Traces of powers of H for six Pauli strings on two qubits

Each site has a spin ½ with Pauli matrices X, Y, Z, and a string is a product of these. From symmetries and four moments of the spectrum, bound the lowest eigenvalue E₀ of
  (a) H = −Z₁ − 2X₂ + 2Z₁X₂ + Y₁X₂ + X₁Z₂ − 2Z₁Z₂
  (b) H = −Z₁ + 2X₂ + 2Z₁X₂ − 2Y₁X₂ + 2X₁Z₂ + Z₁Z₂
  (c) H = Z₁ − 3X₂ + Z₁X₂ − Y₁X₂ − X₁Z₂ − Z₁Z₂

Bounds are rounded outwards (lower ones down, upper ones up). Percentages come from the rounded numbers as printed.

(a) Let τ be the trace divided by 4, which picks out the constant term. Then τ(H) = 0 and τ(H²) = 1 + 4 + 4 + 1 + 1 + 4 = 15. The commuting pairs give
  2(−Z₁)(−2X₂) = 4Z₁X₂
  2(−Z₁)(2Z₁X₂) = −4X₂
  2(−Z₁)(−2Z₁Z₂) = 4Z₂
  2(−2X₂)(2Z₁X₂) = −8Z₁
  2(−2X₂)(Y₁X₂) = −4Y₁
  2(2Z₁X₂)(X₁Z₂) = 4Y₁Y₂
  2(Y₁X₂)(X₁Z₂) = −2Z₁Y₂
  2(Y₁X₂)(−2Z₁Z₂) = −4X₁Y₂
so H² = 15 + 4Z₁X₂ − 4X₂ + 4Z₂ − 8Z₁ − 4Y₁ − 4X₁Y₂ − 2Z₁Y₂ + 4Y₁Y₂. Pairing equal strings, τ(H³) = 8 − 2·(−4) + 2·4 = 24 and τ(H⁴) = 15² + 4² + 4² + 4² + 8² + 4² + 4² + 2² + 4² = 389.

By Samuelson's inequality, a value taken by a fraction w of a list is within √(variance·(1/w − 1)) of its mean. With w = 1/4, E₀ ≥ −√(15·3) = −3√5 ≥ −6.7083.

The same inequality holds for the spectrum of (H − 2)². For (H − a)², the mean is τ(H²) + a² and the variance is τ(H⁴) − τ(H²)² − 4aτ(H³) + 4a²τ(H²). Here the mean is 15 + 4 = 19 and the variance is 389 − 225 − 192 + 240 = 212. So (E₀ − 2)² ≤ 19 + √(212·3) = 19 + 2√159, and E₀ ≥ −4.6498.

The best mixed state proportional to (H − b)² has as its energy the lower root of τ(H²)x² − τ(H³)x − τ(H²)². From 15x² − 24x − 225 = 0, E₀ ≤ −3.1547. To do better, take the state (unnormalized, with Z = 1 on ↑):
  (3 − 5i)|↑↑⟩ + (−1 − i)|↑↓⟩ + (−4 + i)|↓↑⟩ − 6|↓↓⟩ on sites 1 and 2, with ⟨Z₁⟩ = −17/89, ⟨X₂⟩ = 52/89, ⟨X₁Z₂⟩ = −46/89, ⟨Y₁X₂⟩ = −70/89, ⟨Z₁X₂⟩ = −44/89, ⟨Z₁Z₂⟩ = 51/89
This gives ⟨H⟩ = 17/89 − 2·(52/89) + 2·(−44/89) − 70/89 − 46/89 − 2·(51/89) = −393/89 ≤ −4.4157.

Hence −4.6498 ≤ E₀ ≤ −4.4157, a gap of 5.3% of the trial energy's depth below the spectrum's mean (at 0). Numerically (uncertified) E₀ ≈ −4.4374, so the lower bound has 91% of the slack.

(b) Here τ(H²) = 1 + 4 + 4 + 4 + 4 + 1 = 18. The commuting pairs give
  2(−Z₁)(2X₂) = −4Z₁X₂
  2(−Z₁)(2Z₁X₂) = −4X₂
  2(−Z₁)(Z₁Z₂) = −2Z₂
  2(2X₂)(2Z₁X₂) = 8Z₁
  2(2X₂)(−2Y₁X₂) = −8Y₁
  2(2Z₁X₂)(2X₁Z₂) = 8Y₁Y₂
  2(−2Y₁X₂)(2X₁Z₂) = 8Z₁Y₂
  2(−2Y₁X₂)(Z₁Z₂) = −4X₁Y₂
so H² = 18 − 4Z₁X₂ − 4X₂ − 2Z₂ + 8Z₁ − 8Y₁ − 4X₁Y₂ + 8Z₁Y₂ + 8Y₁Y₂. Pairing equal strings, τ(H³) = −8 + 2·(−4) + 2·(−4) = −24 and τ(H⁴) = 18² + 4² + 4² + 2² + 8² + 8² + 4² + 8² + 8² = 632.

With w = 1/4, E₀ ≥ −√(18·3) = −3√6 ≥ −7.3485.

The same inequality holds for the spectrum of (H − 3)². Here the mean is 18 + 9 = 27 and the variance is 632 − 324 + 288 + 648 = 1244. So (E₀ − 3)² ≤ 27 + √(1244·3) = 27 + 2√933, and E₀ ≥ −6.3857.

From 18x² + 24x − 324 = 0, E₀ ≤ −4.9613. To do better, take the state:
  (4 + i)|↑↑⟩ − 5|↑↓⟩ + (−1 − 2i)|↓↑⟩ + (−1 + i)|↓↓⟩ on sites 1 and 2, with ⟨Z₁⟩ = 5/7, ⟨X₂⟩ = −6/7, ⟨X₁Z₂⟩ = −22/49, ⟨Y₁X₂⟩ = 30/49, ⟨Z₁X₂⟩ = −38/49, ⟨Z₁Z₂⟩ = −11/49
This gives ⟨H⟩ = −5/7 + 2·(−6/7) + 2·(−38/49) − 2·(30/49) + 2·(−22/49) − 11/49 = −310/49 ≤ −6.3265.

Hence −6.3857 ≤ E₀ ≤ −6.3265, a gap of 0.94% of the trial energy's depth below the spectrum's mean (at 0). Numerically E₀ ≈ −6.3739, so the upper bound has 80% of the slack.

(c) Here τ(H²) = 1 + 9 + 1 + 1 + 1 + 1 = 14. The commuting pairs give
  2(Z₁)(−3X₂) = −6Z₁X₂
  2(Z₁)(Z₁X₂) = 2X₂
  2(Z₁)(−Z₁Z₂) = −2Z₂
  2(−3X₂)(Z₁X₂) = −6Z₁
  2(−3X₂)(−Y₁X₂) = 6Y₁
  2(Z₁X₂)(−X₁Z₂) = −2Y₁Y₂
  2(−Y₁X₂)(−X₁Z₂) = −2Z₁Y₂
  2(−Y₁X₂)(−Z₁Z₂) = 2X₁Y₂
so H² = 14 − 6Z₁X₂ + 2X₂ − 2Z₂ − 6Z₁ + 6Y₁ + 2X₁Y₂ − 2Z₁Y₂ − 2Y₁Y₂. Pairing equal strings, τ(H³) = −6 − 3·2 − 6 = −18 and τ(H⁴) = 14² + 6² + 2² + 2² + 6² + 6² + 2² + 2² + 2² = 324.

With w = 1/4, E₀ ≥ −√(14·3) = −√42 ≥ −6.4808.

The same inequality holds for the spectrum of (H − 3/2)². Here the mean is 14 + 9/4 = 65/4 and the variance is 324 − 196 + 108 + 126 = 362. So (E₀ − 3/2)² ≤ 65/4 + √(362·3) = 65/4 + √1086, and E₀ ≥ −5.5146.

From 14x² + 18x − 196 = 0, E₀ ≤ −4.4393. To do better, start from the state with Z₁ = −1, X₂ = 1. With c = cos θ and s = sin θ, U = exp(iθG/2) has U†PU = cP + i·sPG if P anticommutes with G. Apply U in turn for
  G = X₁X₂, c₁ = 15/17, s₁ = −8/17
  G = Z₁Y₂, c₂ = 24/25, s₂ = 7/25
  G = X₁Y₂, c₃ = 24/25, s₃ = 7/25
Only products of the fixed strings have nonzero means in the starting state, so ⟨Z₁⟩ = −c₁c₃ = −72/85, ⟨X₂⟩ = c₂c₃ = 576/625, ⟨Z₁X₂⟩ = −c₁c₂ = −72/85, ⟨Y₁X₂⟩ = −s₁ = 8/17, ⟨X₁Z₂⟩ = c₂s₃ = 168/625, ⟨Z₁Z₂⟩ = s₂ = 7/25. This gives ⟨H⟩ = −72/85 − 3·(576/625) − 72/85 − 8/17 − 168/625 − 7/25 ≤ −5.4783.

Hence −5.5146 ≤ E₀ ≤ −5.4783, a gap of 0.66% of the trial energy's depth below the spectrum's mean (at 0). Numerically E₀ ≈ −5.4877, so the lower bound has 74% of the slack.